Weighted cluster bounds for the ionic Hubbard model on a two-dimensional net with triangles, 10-rings and four sites per cell at n = 1

Spin-½ electrons move on an infinite two-dimensional lattice with sites A, B, C and D in each cell. Each cell's bonds, with the far end's cell offset in brackets, are of five types:
  α: A–B
  β: A–C
  γ: B–C
  δ: B–D, D–B(1,1)
  ζ: A–A(0,1)
Coordination numbers are 4 for A and B, and 2 for C and D.

  H = −Σ_bonds t T_ij + Σ_sites [U d_i + ε n_i],

with T_ij = Σ_σ (c†_iσ c_jσ + h.c.), n_i = n_i↑ + n_i↓ and d_i = n_i↑ n_i↓. Here t = 1 and U = 4; ε = −2 on A; ε = 2 on B, C and D. There is n = 1 electron per site, and e is the ground-state energy per site. How well do clusters of 2 to 8 sites, and stars, bound e from below?

Bounds are rounded outwards (lower ones down, upper ones up), and levels are rounded down unless marked “about”. Unless stated otherwise, gaps and percentages come from the printed numbers.

Single bonds. Sharing each site's terms equally among its bonds writes H − μ Σ n_i, with μ = 4, as a sum of two-site operators h.
  α, 1 per cell (1 = A, 2 = B): h = −T_12 + (d_1 + d_2) − 1.5 n_1 − 0.5 n_2. With N = 0 to 4 electrons the lowest levels are 0, −1 − 0.5√5 ≥ −2.1181, −3.7093, −2 − 0.5√5 ≥ −3.1181 and −2.
  β, 1 per cell (1 = A, 2 = C): h = −T_12 + d_1 + 2 d_2 − 1.5 n_1 − n_2. The levels are 0, −1.25 − 0.25√17 ≥ −2.2808, −4, −3.5 and −2.
  γ, 1 per cell (1 = B, 2 = C): h = −T_12 + d_1 + 2 d_2 − 0.5 n_1 − n_2. The levels are 0, −0.75 − 0.25√17 ≥ −1.7808, −0.75 − 0.25√73 ≥ −2.8861, −0.75 − 0.25√17 ≥ −1.7808 and 0.
  δ, 2 per cell (1 = B, 2 = D): the same h as γ.
  ζ, 1 per cell (1 = A, 2 = A): h = −T_12 + (d_1 + d_2) − 1.5(n_1 + n_2). The levels are 0, −2.5, −2.5 − 0.5√17 ≥ −4.5616, −4.5 and −4.
A cell has ⟨Σ n_i⟩ = 4, so e ≥ [−3.7093 − 4 − 2.8861 + 2 × (−2.8861) − 4.5616 + 4 × 4]/4 = −1.2323.

Stars. Give each site its own terms, with μ = 3, and half of each of its bonds. Its neighbours then enter through a single orbital 2, with hopping ½√(Σt²).
  A: Σt² = 4 × 1², so h = −T_12 + 4 d_1 − 5 n_1, with lowest level −7.1000 at N = 2.
  B: Σt² = 4 × 1², so h = −T_12 + 4 d_1 − n_1, with lowest level −2.3235 at N = 2.
  C: Σt² = 2 × 1², so h = −√0.5 T_12 + 4 d_1 − n_1, with lowest level −1.8137 at N = 2.
  D: Σt² = 2 × 1², so h = −√0.5 T_12 + 4 d_1 − n_1, with lowest level −1.8137 at N = 2.
So e ≥ [−7.1000 − 2.3235 − 1.8137 − 1.8137 + 3 × 4]/4 ≥ −0.2628.

Upper bounds come from trial states. Uncorrelated sites, filled at random so as to minimize just the on-site terms, have energy 1. A Hartree–Fock state in a doubled cell (local spins up to 0.38, hardly any net spin) gives e ≤ 0.2003. Separate strips holding 17/18 of the bonds, in matrix-product states of bond dimension 120, give e ≤ 0.1504. A gap is the distance from a lower bound to 0.1504, relative to the energy 1 − 0.1504 = 0.8496 gained over the uncorrelated sites.

Anderson's clusters. Averaging a ground state over the lattice's symmetries keeps its energy and gives equivalent terms equal means. So if a cluster operator h has the same total coefficient, for each type of term, as one cell of H − μ Σ n_i, then 4e − 4μ = ⟨h⟩, which is at least the lowest level λ of h over all sectors of particle number and Sᶻ. Each bound has its own best μ, and a cluster's means refer to a mixture of the lowest states of h with the right density. Several clusters (I, II, …) may share h, and then their λ add. In equal sharing, each of them counts once for every symmetric copy that it has per cell. The table gives the lower bound on e when each total is shared equally, and when the shares are optimized. Sites are named by position, so B10 is site B of cell (1,0).
row | sites | shape | bonds | largest sector | equal weights | optimized | gap | seconds
(a) | A00 B00 C00; A00 B00 D00; A00 B00 A01 | triangle; path; path | 1α 1β 1γ; 1α 1δ; 1α 1ζ | 9 | −0.7053 | −0.5268 | 80% | 0.2
(b) | A00 B00 C00; B00 D00 B11; A00 C00 A01 | triangle; path; path | 1α 1β 1γ; 2δ; 1β 1ζ | 9 | −0.4786 | −0.3061 | 54% | 0.2
(c) | A00 B00 C00 D00; A00 B00 C00 A01 | triangle, one dangling site; triangle, one dangling site | 1α 1β 1γ 1δ; 1α 1β 1γ 1ζ | 36 | −0.4831 | −0.2856 | 51% | 0.2
(d) | A00 B00 C00 D00 A01 | triangle, two dangling sites | 1α 1β 1γ 1δ 1ζ | 100 | −0.2725 | −0.2574 | 48% | 0.2
(e) | D00 A10 A11 B11 C11 D11 | triangle, three dangling sites | 1α 1β 1γ 2δ 1ζ | 400 | −0.1216 | −0.0882 | 28% | 0.3
(f) | A00 B00 C00 D00 A01 B01 C01 | two triangles, one dangling site | 2α 2β 2γ 1δ 1ζ | 1225 | −0.3705 | −0.2416 | 46% | 1
(g) | D00 A10 A11 B11 C11 D11 A12 | triangle, four dangling sites | 1α 1β 1γ 2δ 2ζ | 1225 | −0.1305 | −0.0312 | 21% | 1
(h) | A00 B00 C00 D00 A01 B01 C01 D01 | two triangles, two dangling sites | 2α 2β 2γ 2δ 1ζ | 4900 | −0.2390 | −0.2390 | 46% | 4
(i) | B00 D00 A10 A11 B11 C11 D11 A12 | triangle, five dangling sites | 1α 1β 1γ 3δ 2ζ | 4900 | −0.2104 | −0.0227 | 20% | 9
With equal weights (c), (f), (g), (h) and (i) each lose to some smaller cluster. Optimized, (e) with 6 sites beats every equal-weight row. At equal size, optimized (g) beats (f) and (i) beats (h) despite having fewer bonds.

Number the sites as listed, from 1. Row (a) has bonds α 12, β 13, γ 23 in I, α 12, δ 23 in II and α 12, ζ 13 in III. Its optimized weights, at μ = 3.29, round to
  h on I = −0.61 T_12 − T_13 − T_23 − 0.2 d_1 + 0.9 d_2 + 4 d_3 − 0.65 n_1 − 0.7 n_2 − 1.29 n_3.
  h on II = −0.39 T_12 − 2 T_23 − 0.01 d_1 + 3.1 d_2 + 4 d_3 − 0.02 n_1 − 0.59 n_2 − 1.29 n_3.
  h on III = −T_13 + 2.1 d_1 + 2.11 d_3 − 2.31 n_1 − 2.31 n_3.
With 0, 1, 2, … electrons the lowest levels are about 0.00, −2.70, −4.861, −4.862, −4.80, −3.78, −0.58 on I; 0.00, −2.99, −4.578, −4.578, −4.581, −1.34, 3.29 on II; 0.00, −3.31, −5.828, −5.828, −5.828, −5.825, −5.03 on III. The proved minima give e ≥ [−4.8622 − 4.5812 − 5.8276 + 3.29 × 4]/4 ≥ −0.5278. A separate certificate, not shown, has less rounded coefficients, and its own minima over all particle numbers give −0.5268.

Row (d) has bonds α 12, β 13, γ 23, δ 24, ζ 15. Its optimized weights, at μ = 2.85, round to
  h = −T_12 − T_13 − T_23 − 2 T_24 − T_15 + 2.78 d_1 + 1.22 d_5 + 4 d_2 + 4 d_3 + 4 d_4 − 3.43 n_1 − 1.42 n_5 − 0.85 n_2 − 0.85 n_3 − 0.85 n_4.
The levels are about 0.00, −4.65, −8.43, −10.50, −12.02, −12.430, −12.428, −11.40, −8.45, −4.21, 1.20. The proved minimum gives e ≥ [−12.4303 + 2.85 × 4]/4 ≥ −0.2576. A separate certificate with less rounded coefficients gives −0.2574.

Row (e) has bonds α 34, β 35, γ 45, δ 14 46, ζ 23. Its optimized weights, at μ = 3.31, round to
  h = −T_34 − T_35 − T_45 − 2(T_14 + T_46)/2 − T_23 + 0.43 d_2 + 3.57 d_3 + 4 d_4 + 4 d_5 + 4(d_1 + d_6)/2 − 0.72 n_2 − 4.59 n_3 − 1.31 n_4 − 1.31 n_5 − 1.31(n_1 + n_6)/2.
The levels are about 0.00, −5.48, −9.44, −11.21, −12.63, −13.30, −13.592, −13.594, −12.90, −11.85, −9.79, −6.61, −2.48. The proved minimum gives e ≥ [−13.5937 + 3.31 × 4]/4 ≥ −0.0885. A separate certificate with less rounded coefficients gives −0.0882.

Row (g) has bonds α 34, β 35, γ 45, δ 14 46, ζ 23 37. In its certificate, at μ = 2.94, h is the sum over rows of the coefficient times the average of the operators.
operators | equal share | mean at equal shares (uncertified) | optimized coefficient, rounded
d_i on A, total 4:
  d_2, d_7 | 2/3 | 0.85 | 0.84
  d_3 | 1/3 | 0.30 | 3.16
n_i on A, total −4.94:
  n_2, n_7 | 2/3 | 1.85 | −0.76
  n_3 | 1/3 | 1.19 | −4.18
The terms that leave no choice add −T_34 − T_35 − T_45 − 2(T_14 + T_46)/2 − (T_23 + T_37)/2 + 4 d_4 + 4 d_5 + 4(d_1 + d_6)/2 − 0.94 n_4 − 0.94 n_5 − 0.94(n_1 + n_6)/2.
The levels are about 0.00, −5.00, −8.60, −10.03, −11.11, −11.48, −11.83, −11.885, −11.885, −11.70, −11.00, −9.75, −7.49, −3.99, 0.48. The proved minimum gives e ≥ [−11.8855 + 2.94 × 4]/4 ≥ −0.0314. A separate certificate with less rounded coefficients gives −0.0312. Equal weights let ⟨n_2⟩ exceed ⟨n_3⟩ by 0.66, and the optimum brings both to about 1.50.

Reweighting (g) gains 0.0993, or 35% of its gap at equal weights. By the unrounded bounds of separate runs, reweighting only n_i gives 91% of that gain and only d_i gives 80%.

The gap 0.1816 of (g) splits among the terms of H by the difference of their uncertified means:
term | coefficient per site | mean in the bound | in the best trial state | part of the gap
T_ij on α bonds | −0.25 | 0.529 | 0.443 | 0.022
T_ij on β bonds | −0.25 | 0.907 | 0.889 | 0.005
T_ij on γ bonds | −0.25 | 0.778 | 1.046 | −0.067
T_ij on δ bonds | −0.5 | 1.023 | 0.728 | 0.148
T_ij on ζ bonds | −0.25 | 0.827 | 0.455 | 0.093
d_i on B | 1 | 0.101 | 0.093 | −0.008
n_i on A | −0.5 | 1.500 | 1.507 | −0.004
n_i on B | 0.5 | 0.831 | 0.847 | 0.008
n_i on C | 0.5 | 0.774 | 0.701 | −0.037
n_i on D | 0.5 | 0.895 | 0.945 | 0.025
Three smaller terms, not listed, make up −0.003.

Result: −0.0227 ≤ e ≤ 0.1504, a gap of 20%. The lower bound comes from row (i), by a separate certificate that is not shown. The best mean-field energy found, 0.2003, is too high by 0.0499 to 0.2230.